A separable force with a repulsive part

(a) An s wave u(r), with u(0) = 0, has the energy ∫u′² − g(∫Au)² + h(∫Bu)², where A = e^(−r), B = e^(−3r), g = 4 and h = 6. Enclose its lowest energy E₀.
(b) As in (a), with g = 20.
(c) As in (a), with g = 36.

Bounds are rounded outwards (lower ones down, upper ones up), and the test's values are rounded towards 1. Gaps and percentages come from the rounded numbers as printed.

(a) Dropping both positive terms, E₀ ≥ −g∫A² = −4(1/2) = −2. To keep the kinetic energy, let [·, ·] be the form of the inverse of κ² − d²/dr², so that [e^(−ar), e^(−br)] = 1/((a + b)(a + κ)(b + κ)). By Cauchy–Schwarz, E₀ ≥ −κ² exactly when g([A, A] − [A, B]²/(1/h + [B, B])) ≤ 1.

Without the repulsion, κ = 5/12 passes, as g[A, A] = 4(72/289) = 288/289 ≤ 1. So E₀ ≥ −25/144.

At κ = 2/5, [A, A] = 25/98, [A, B] = 25/476 and [B, B] = 25/1734. The test gives 4(25/98 − (25/476)²/(157/867)) ≤ 0.96, so E₀ ≥ −4/25.

At κ = 7/20, [A, A] = 200/729, [A, B] = 100/1809 and [B, B] = 200/13467. The test gives 4(200/729 − (100/1809)²/(4889/26934)) ≥ 1.03, so E₀ < −49/400.

So −0.160 ≤ E₀ ≤ −0.122, a gap of 28% of the binding energy. Numerically (uncertified) E₀ ≈ −0.1374. On the same scale the lower bounds −2.000, −0.174 and −0.160 miss it by 1356%, 27% and 16%, and the upper by 11%.

(b) Dropping both positive terms, E₀ ≥ −g∫A² = −20(1/2) = −10.

Without the repulsion, κ = 7/3 passes, as g[A, A] = 20(9/200) = 9/10 ≤ 1. So E₀ ≥ −49/9.

At κ = 9/4, [A, A] = 8/169, [A, B] = 4/273 and [B, B] = 8/1323. The test gives 20(8/169 − (4/273)²/(457/2646)) ≤ 0.922, so E₀ ≥ −81/16.

At κ = 2, [A, A] = 1/18, [A, B] = 1/60 and [B, B] = 1/150. The test gives 20(1/18 − (1/60)²/(13/75)) ≥ 1.079, so E₀ < −4.

So −5.07 ≤ E₀ ≤ −4.00, a gap of 24% of the binding energy. Numerically (uncertified) E₀ ≈ −4.487. On the same scale the lower bounds −10.00, −5.45 and −5.07 miss it by 123%, 21% and 13%, and the upper by 11%.

(c) Dropping both positive terms, E₀ ≥ −g∫A² = −36(1/2) = −18.

Without the repulsion, κ = 7/2 passes, as g[A, A] = 36(2/81) = 8/9 ≤ 1. So E₀ ≥ −49/4.

At κ = 10/3, [A, A] = 9/338, [A, B] = 9/988 and [B, B] = 3/722. The test gives 36(9/338 − (9/988)²/(185/1083)) ≤ 0.942, so E₀ ≥ −100/9.

At κ = 3, [A, A] = 1/32, [A, B] = 1/96 and [B, B] = 1/216. The test gives 36(1/32 − (1/96)²/(37/216)) ≥ 1.1, so E₀ < −9.

So −11.12 ≤ E₀ ≤ −9.00, a gap of 21% of the binding energy. Numerically (uncertified) E₀ ≈ −10.254. On the same scale the lower bounds −18.00, −12.25 and −11.12 miss it by 76%, 19% and 8.4%, and the upper by 12%.